A local energy with a node for a quadratic-plus-quartic potential in two dimensions

(a) A particle in two dimensions has H = −∇² + V with V = r⁴ + 2r² (ħ²/2m = 1). E₀ < E₁ < … are its levels with angular momentum ℓ = 1. Bound the excited level E₁.
(b) As in (a), with V = r⁴ + 4r².
(c) As in (a), with V = r⁴ + 9r².

Bounds are rounded outwards (lower ones down, upper ones up). Gaps and percentages come from the rounded numbers as printed.

(a) Writing ψ = re^(iθ)f(r) makes f a radial function in 4 dimensions, with ∇²f = f″ + 3f′/r and weight r³.

Let ξ = P exp(−∫W dr) have one node. States that vanish at ξ's node form a subspace of codimension one, on which Barta's argument works on each side, so E₁ ≥ inf U with U = Hξ/ξ = V + div W − W² + (2WP′ − ∇²P)/P and div W = W′ + 3W/r. W is chosen to cancel the pole, and primes mean d/dr.

Take P = r² − 4/5 and W = 5r/2. Then
  2WP′ − ∇²P = 10r² − 8 = 10(r² − 4/5)
  V + div W − W² = r⁴ − 17r²/4 + 10
  U = r⁴ − 17r²/4 + 20
  U − 991/64 = r⁴ − 17r²/4 + 289/64 = (r² − 17/8)² ≥ 0
so E₁ ≥ 991/64 > 15.48.

Upper bound. The eigenvalues of H on any two-dimensional subspace, its Ritz values, lie above E₀ and E₁ in turn. Take φ = e^(−5r²/4) and the orthogonal χ = (r² − 4/5)φ. Matrix elements are taken as (g, Hh) = ∫(g′h′ + Vgh). Averaging over the normalized φ², ⟨rⁿ⁺²⟩/⟨rⁿ⟩ = (n + 4)/5, so ⟨r²⟩ = 4/5, ⟨r⁴⟩ = 24/25, ⟨r⁶⟩ = 192/125 and ⟨r⁸⟩ = 384/125. Then
  (φ, Hφ) = ⟨r⁴ + 33r²/4⟩ = 24/25 + 33/5 = 189/25
  (φ, Hχ) = ⟨r⁶ + 149r⁴/20 − 58r²/5⟩ = 192/125 + 894/125 − 232/25 = −74/125
  (χ, Hχ) = ⟨r⁸ + 133r⁶/20 − 564r⁴/25 + 432r²/25⟩ = 384/125 + 6384/625 − 13536/625 + 1728/125 = 3408/625
  ‖χ‖² = ⟨r⁴ − 8r²/5 + 16/25⟩ = 24/25 − 32/25 + 16/25 = 8/25
The Ritz values solve (E − 189/25)(E − 426/25) = 1369/1250, so E₀ ≤ 123/10 − √((237/50)² + 1369/1250) < 7.45 and E₁ ≤ 123/10 + √((237/50)² + 1369/1250) < 17.16.

So 15.48 ≤ E₁ ≤ 17.16, a gap of 17% of the spacing E₁ − E₀ (9.63). Numerically (uncertified) E₁ ≈ 17.064. On the same scale the lower bound misses it by 16%, and the upper by 1.0%.

(b) Take P = r² − 3/4 and W = 8r/3. Then
  2WP′ − ∇²P = 32r²/3 − 8 = (32/3)(r² − 3/4)
  V + div W − W² = r⁴ − 28r²/9 + 32/3
  U = r⁴ − 28r²/9 + 64/3
  U − 1532/81 = r⁴ − 28r²/9 + 196/81 = (r² − 14/9)² ≥ 0
so E₁ ≥ 1532/81 > 18.913.

Upper bound. Take φ = e^(−4r²/3) and the orthogonal χ = (r² − 3/4)φ. Averaging over the normalized φ², ⟨rⁿ⁺²⟩/⟨rⁿ⟩ = 3(n + 4)/16, so ⟨r²⟩ = 3/4, ⟨r⁴⟩ = 27/32, ⟨r⁶⟩ = 81/64 and ⟨r⁸⟩ = 1215/512. Then
  (φ, Hφ) = ⟨r⁴ + 100r²/9⟩ = 27/32 + 25/3 = 881/96
  (φ, Hχ) = ⟨r⁶ + 373r⁴/36 − 41r²/3⟩ = 81/64 + 1119/128 − 41/4 = −31/128
  (χ, Hχ) = ⟨r⁸ + 173r⁶/18 − 1285r⁴/48 + 73r²/4⟩ = 1215/512 + 1557/128 − 11565/512 + 219/16 = 1443/256
  ‖χ‖² = ⟨r⁴ − 3r²/2 + 9/16⟩ = 27/32 − 9/8 + 9/16 = 9/32
The Ritz values solve (E − 881/96)(E − 481/24) = 961/4608, so E₀ ≤ 935/64 − √((1043/192)² + 961/4608) < 9.158 and E₁ ≤ 935/64 + √((1043/192)² + 961/4608) < 20.061.

So 18.913 ≤ E₁ ≤ 20.061, a gap of 11% of the spacing E₁ − E₀ (10.8). Numerically (uncertified) E₁ ≈ 19.9893. On the same scale the lower bound misses it by 10%, and the upper by 0.66%.

(c) Take P = r² − 3/5 and W = 10r/3. Then
  2WP′ − ∇²P = 40r²/3 − 8 = (40/3)(r² − 3/5)
  V + div W − W² = r⁴ − 19r²/9 + 40/3
  U = r⁴ − 19r²/9 + 80/3
  U − 51/2 = r⁴ − 19r²/9 + 7/6 = (r² − 19/18)² + 17/324 ≥ 0
so E₁ ≥ 51/2 = 25.5.

Upper bound. Take φ = e^(−7r²/4) and the orthogonal χ = (r² − 4/7)φ. Averaging over the normalized φ², ⟨rⁿ⁺²⟩/⟨rⁿ⟩ = (n + 4)/7, so ⟨r²⟩ = 4/7, ⟨r⁴⟩ = 24/49, ⟨r⁶⟩ = 192/343 and ⟨r⁸⟩ = 1920/2401. Then
  (φ, Hφ) = ⟨r⁴ + 85r²/4⟩ = 24/49 + 85/7 = 619/49
  (φ, Hχ) = ⟨r⁶ + 579r⁴/28 − 134r²/7⟩ = 192/343 + 3474/343 − 536/49 = −86/343
  (χ, Hχ) = ⟨r⁸ + 563r⁶/28 − 1860r⁴/49 + 928r²/49⟩ = 1920/2401 + 27024/2401 − 44640/2401 + 3712/343 = 10288/2401
  ‖χ‖² = ⟨r⁴ − 8r²/7 + 16/49⟩ = 24/49 − 32/49 + 16/49 = 8/49
The Ritz values solve (E − 619/49)(E − 1286/49) = 1849/4802, so E₀ ≤ 1905/98 − √((667/98)² + 1849/4802) < 12.605 and E₁ ≤ 1905/98 + √((667/98)² + 1849/4802) < 26.274.

So 25.500 ≤ E₁ ≤ 26.274, a gap of 5.7% of the spacing E₁ − E₀ (13.6). Numerically (uncertified) E₁ ≈ 26.2508. On the same scale the lower bound misses it by 5.5%, and the upper by 0.17%.